The critical coupling of a finite-range well in three dimensions

(a) A particle in three dimensions has H = p² − λv, with ħ = 1, v = r² for r < 1 and v = 0 beyond. Enclose the coupling λ₁ above which it has a negative level.
(b) As in (a), with v = r³ in place of r².

Bounds are rounded outwards (lower ones down, upper ones up), and β is rounded up. Gaps and percentages come from the rounded numbers as printed.

(a) The lowest state f is radial. Here ∇²f = f″ + 2f′/r, with weight r². At zero energy f ∝ 1/r outside, so f′(1) = −f(1). Let G invert f ↦ −∇²f; here Grⁿ = (n + 3 − rⁿ⁺²)/((n + 2)(n + 3)). Then 1/λ₁ is the top eigenvalue of the positive Birman–Schwinger operator K = Gv. The trace of K is (Gv)(0) = 1/4, so λ₁ ≥ 4.

For f > 0 and g = Kf, −∇²g = vf, so Barta's inequality and the Rayleigh quotient of g give inf f/g ≤ λ₁ ≤ ∫vfg/∫vg². Integrals use ∫rⁿ = 1/(n + 3) with the weight.

With f = 3 − r², vf = 3r² − r⁴ and g = (1/420)h, where h = 245 − 63r⁴ + 10r⁶.
  (245 − 63r⁴ + 10r⁶)(f/g − 35/8) = 1505/8 − 420r² + 2205r⁴/8 − 175r⁶/4 = (1 − r²)²(1505/8 − 175r²/4) ≥ 0
  ∫vfh = 147 − 35 − 21 + 93/11 − 10/13 = 14112/143
  ∫vh² = 12005 − 3430 + 4900/11 + 3969/13 − 84 + 100/17 = 22481024/2431
So λ₁ ≥ 35/8 = 4.375 and λ₁ ≤ 420·(14112/143)/(22481024/2431) < 4.48199.

By the trace, K's other eigenvalues are at most 1/4 − 175633/787185 ≤ 0.027 = β. This f has ∫vf² = 9/5 − 6/7 + 1/9 = 332/315, and Temple's inequality for K gives λ₁ ≥ (∫vfg − β∫vf²)/(∫vg² − β∫vfg) = (168/715 − 0.027·(332/315))/(1405064/26801775 − 0.027·(168/715)) > 4.48148.

So 4.48148 ≤ λ₁ ≤ 4.48199, a gap of 0.011% of λ₁ itself. Numerically (uncertified) λ₁ ≈ 4.481759. On the same scale the lower bounds 4.00000, 4.37500 and 4.48148 miss it by 11%, 2.4% and 0.0062%, and the upper by 0.0052%.

(b) The trace of K is (Gv)(0) = 1/5, so λ₁ ≥ 5.

With f = 3 − r², vf = 3r³ − r⁵ and g = (1/280)h, where h = 128 − 28r⁵ + 5r⁷.
  (128 − 28r⁵ + 5r⁷)(f/g − 16/3) = 472/3 − 280r² + 448r⁵/3 − 80r⁷/3 = (1 − r)²[(472/3)(r + 1)² + r²(1 − r)(32/3 + 80r + 80r²/3) + 24r²] ≥ 0
  ∫vfh = 64 − 16 − 84/11 + 43/13 − 1/3 = 18592/429
  ∫vh² = 8192/3 − 7168/11 + 1280/13 + 49 − 140/9 + 5/4 = 11388335/5148
So λ₁ ≥ 16/3 > 5.33333 and λ₁ ≤ 280·(18592/429)/(11388335/5148) < 5.48537.

By the trace, K's other eigenvalues are at most 1/5 − 46483/254976 ≤ 0.018 = β. This f has ∫vf² = 3/2 − 3/4 + 1/10 = 17/20, and Temple's inequality for K gives λ₁ ≥ (∫vfg − β∫vf²)/(∫vg² − β∫vfg) = (332/2145 − 0.018·(17/20))/(46483/1647360 − 0.018·(332/2145)) > 5.48466.

So 5.48466 ≤ λ₁ ≤ 5.48537, a gap of 0.013% of λ₁ itself. Numerically (uncertified) λ₁ ≈ 5.485042. On the same scale the lower bounds 5.00000, 5.33333 and 5.48466 miss it by 8.8%, 2.8% and 0.0070%, and the upper by 0.0060%.